Frustrating spins 1/2 on a pentagonal bipyramid

All 7 sites have spin s = 1/2. H = Σ J Sᵢ·Sⱼ over 15 bonds:
J = 1 on 1–6, 1–7, 2–6, 2–7, 3–6, 3–7, 4–6, 4–7, 5–6, 5–7
J = −1 on 1–2
J = x on 1–5, 2–3, 3–4, 4–5
As x rises from 0, bound the first point x* at which the ground state's total spin changes.

Bounds are rounded outwards (lower ones down, upper ones up), and the intercepts and slopes of the states' lines are rounded up. Percentages come from the printed bounds.

Write H = A + xB. For x ≤ 0, Lieb–Mattis applies to the sublattices {1…5} and {6,7}, of spins 5×1/2 = 5/2 and 2×1/2 = 1, so S = 3/2. Let E be the lowest energy with S = 3/2, and F that of the other 3 sectors. Certified diagonalization (<0.1 s) gives, at x = 0:
S | multiplets | energy ≥ | slope ⟨B⟩ ≤
1/2 | 14 | −2.751 | −0.809
3/2 | 14 | −3.751 | 1.001
5/2 | 6 | −1.251 | 1.001
7/2 | 1 | 2.249 | 1.001

Split B into solvable pieces, with S(…) summing spins:
  S₃·S(2,4) ≥ −(1/2)×(1 + 1) = −1; likewise S₅·S(1,4)
So B ≥ −2×1 = −2. By Weyl, F ≥ −2.751 − 2x while E's state at x = 0 gives E ≤ −3.749 + 1.001x, so x* ≥ 0.998/3.001 ≥ 0.332.

E and F are concave, so they lie above their chords and below their states' lines ⟨A⟩ + x⟨B⟩. The spin holds while one of E's lines is under F's chords, and has changed once one of F's lines is under E's chords. A coarse scan first finds the spin changed at x = 1, so start there.
x = 1: E ≥ −2.751 with line −3.749 + 1.001x, and F ≥ −3.56 (S = 1/2) with line −2.749 − 0.809x.
  −3.749 + 1.001x minus F's chord is −0.998 at 0 and 0.812 at 1, so x* ≥ 1×0.998/1.81 ≥ 0.5513.
  S = 1/2's line from x = 0, −2.749 − 0.809x, minus E's chord is 1.002 at 0 and −0.807 at 1, so x* ≤ 1×1.002/1.809 ≤ 0.5539.
x = 0.553: E ≥ −3.1971 with line −3.7499 + 1.0001x, and F ≥ −3.1974 (S = 1/2) with line −2.7499 − 0.809x.
  −3.7499 + 1.0001x minus F's chord is −0.9989 at 0 and 0.0005553 at 0.553, so x* ≥ 0.553×0.9989/0.9994553 ≥ 0.5526.
  −2.7499 − 0.809x minus E's chord is 1.0011 at 0 and −0.000177 at 0.553, so x* ≤ 0.553×1.0011/1.001277 ≤ 0.5530.

So 0.5526 ≤ x* ≤ 0.5530. The width is 0.072% of the lower end, and Weyl's bound reached 60% of that end. To first order in x, S = 1/2 would cross at (−2.751 + 3.751)/(1.001 + 0.809) ≈ 0.552. Classical spins start to cant near 0.553. Further diagonalization finds a ground state with S = 1/2 at x = 0.555, 1, 1.5, 2, 3, 5 and 10.